TM gap above band 2 of a rectangular photonic crystal of round rods, with plane group pm

Light in the plane of an infinite crystal obeys −∇²E = (2πν)² εE, for the field perpendicular to the plane, where ν is 1 over the vacuum wavelength. The cell is spanned by perpendicular vectors of lengths 1 and 1.5. With centres in fractional coordinates, ε = 12 in a disc of radius 0.18 centred at (0, 0); ε = 12 in a disc of radius 0.13 centred at (1/2, 0.3); and ε = 1 elsewhere. Bound max ν₂(k) and min ν₃(k) over the Brillouin zone.

Bounds, including that on |k|, are rounded outwards (lower ones down, upper ones up). So are the percentages that bound gap/midgap, which come from the printed bounds on ν.

Wave vectors are listed in the reciprocal basis, so exp(2πi G·r) is periodic for integers G = (h, j), and |G|² = h² + (4/9)j². The discs fill f = π×0.18²/1.5 ≈ 0.06786 and π×0.13²/1.5 ≈ 0.03540 of the cell. So ε has mean 2.136 and Fourier coefficients 11 × Σ f F S, where F = 2J₁(x)/x at x = 2π|G| × radius, and S is the mean of exp(−2πi G·r) over the centres. These are the first few, with each entry calculated from unrounded values:

G | G² | x | F | S | coefficient
(0, 1) | 4/9 | 0.75, 0.54 | 0.931, 0.963 | 1, −0.309 − 0.951i | 0.579 − 0.357i
(1, 0) | 1 | 1.13, 0.82 | 0.848, 0.919 | 1, −1 | 0.276
(1, 1) | 13/9 | 1.36, 0.98 | 0.786, 0.884 | 1, 0.309 + 0.951i | 0.693 + 0.327i
(0, 2) | 16/9 | 1.51, 1.09 | 0.741, 0.859 | 1, −0.809 + 0.588i | 0.283 + 0.197i
(1, 2) | 25/9 | 1.88, 1.36 | 0.617, 0.786 | 1, 0.809 − 0.588i | 0.708 − 0.180i
(2, 0) | 4 | 2.26, 1.63 | 0.483, 0.702 | 1, 1 | 0.634
(0, 3) | 4 | 2.26, 1.63 | 0.483, 0.702 | 1, 0.809 + 0.588i | 0.582 + 0.161i

Write [g] for a function's matrix in the kept plane waves. Ritz's method, with [ε], gives upper bounds. By Cauchy–Schwarz, multiplication by a positive g is at least the operator that is [1/g]⁻¹ on those waves and 0 on the rest. Apply that to g = c − ε, with a constant c > 12. The omitted waves then decouple and see ε = c. So replacing [ε] by c − [1/g]⁻¹ gives lower bounds, so long as each omitted wave has |k + G|² ≥ cν².

For example, at k = (0, 1/2) keep the two waves with |k + G|² = 1/9, the next having 1. The better standing wave puts 0.1033 + 0.0618 of its square in the discs, so its Ritz value is ν² ≈ (1/9)/(0.1651×12 + 0.8349×1), and ν₁ ≤ 0.199. For ν = 0.176, c ≈ 32.28, and the replacement's larger eigenvalue is c − 1/(0.1651×0.049310 + 0.8349×0.031969) ≈ 3.571, at most |k|²/ν² ≈ 3.587. So ν₁ ≥ 0.176 there.

Symmetry and time reversal leave 1/4 of the zone, a quadrilateral with corners Γ = (0, 0), Y = (0, 1/2), X = (1/2, 0) and S = (1/2, 1/2). There |k| ≤ 0.601, so c = (least omitted |G| − 0.601)²/0.58², rounded down, serves up to ν = 0.58. Where a coarse search puts the edges:

waves | next G² | c | ν₂ at (1/8, 0) | ν₃ at (1/4, 1/2) | time
15 | 4 | 5.81 | ≤ 0.363, no lower bound | ≤ 0.517, no lower bound | 4 ms
47 | 97/9 | 21.3 | [0.335, 0.351] | [0.473, 0.493] | 15 ms
133 | 256/9 | 66.5 | [0.3468, 0.3492] | [0.4873, 0.4898] | 0.1 s
349 | 676/9 | 193 | [0.34859, 0.34903] | [0.48894, 0.48939] | 0.9 s

With 349 waves, the symmetry points and corners have:

k | vacuum ν² | ν₂ | ν₃
Γ | 0, 4/9 (×2) | [0.347, 0.349] | [0.499, 0.501]
Y | 1/9 (×2), 1 (×2) | [0.258, 0.260] | [0.500, 0.501]
X | 1/4 (×2), 25/36 (×4) | [0.319, 0.321] | [0.539, 0.541]
S | 13/36 (×4) | [0.336, 0.337] | [0.510, 0.512]

The quadratic form is convex in k. So on a triangle, the top Ritz value in the centre's two lowest states is greatest at a corner, and bounds ν₂ from above. Five triangles give ν₂ ≤ 0.3811:

corners | its ν there
Γ, Y, (1/4, 1/4) | 0.3811, 0.2789, 0.3419
Γ, X, (1/4, 1/4) | 0.3751, 0.3745, 0.3432
(1/4, 1/4), Y, (1/4, 1/2) | 0.3516, 0.2655, 0.3096
(1/4, 1/4), (1/4, 1/2), S | 0.3372, 0.3164, 0.3709
(1/4, 1/4), X, S | 0.3619, 0.3385, 0.3607

For ν₃, take the lower-bound form, replace it by its tangent in k at the centre, and add a large penalty, of rank two, on its own two lowest states there. The least eigenvalue is then at most ν₃², and concave in k, so it's least at a corner. Five triangles give ν₃ ≥ 0.4511:

corners | its ν there
Γ, Y, (1/4, 1/4) | 0.4607, 0.4698, 0.4843
Γ, X, (1/4, 1/4) | 0.4511, 0.4907, 0.4911
(1/4, 1/4), Y, (1/4, 1/2) | 0.4842, 0.4810, 0.4814
(1/4, 1/4), (1/4, 1/2), S | 0.4860, 0.4758, 0.4753
(1/4, 1/4), X, S | 0.4699, 0.5222, 0.4789

Now bisect the worst cell repeatedly, each half keeping its parent's bound if that is better.

triangles | max ν₂ ≤ | min ν₃ ≥ | gap/midgap ≥ | time
2 + 2 | 0.4242 | 0.3816 | not proved | 0.7 s
5 + 5 | 0.3811 | 0.4511 | 16.8% | 2.2 s
20 + 20 | 0.3534 | 0.4819 | 30.7% | 9.1 s
80 + 80 | 0.3492 | 0.4874 | 33.0% | 37 s

So 0.3492 < ν < 0.4874 has no TM mode. Conversely ν₂ ≥ 0.3486 at (3/16, 0) and ν₃ ≤ 0.4880 at (5/16, 1/2), which encloses both edges and limits the ratio to 33.4%. Before rounding, the cutoff's uncertainty in those two levels makes up 87% of the enclosures' combined width. Those two Ritz states hold 87% and 43% of their electric energy where ε = 12.

TE modes fill this gap: band 2 runs from below 0.319 at Y to above 0.549 at Γ.

With 147 waves and other sizes:

radius | max ν₂ | min ν₃
0.165, 0.115 | [0.366, 0.370] | [0.503, 0.507]
0.175, 0.125 | [0.352, 0.356] | [0.491, 0.495]
0.185, 0.135 | [0.339, 0.344] | [0.478, 0.482]
0.195, 0.145 | [0.328, 0.332] | [0.464, 0.468]

Raising ε anywhere lowers every frequency, so 0.37 < ν < 0.464 stays free of TM modes even if each radius errs independently by up to 0.015.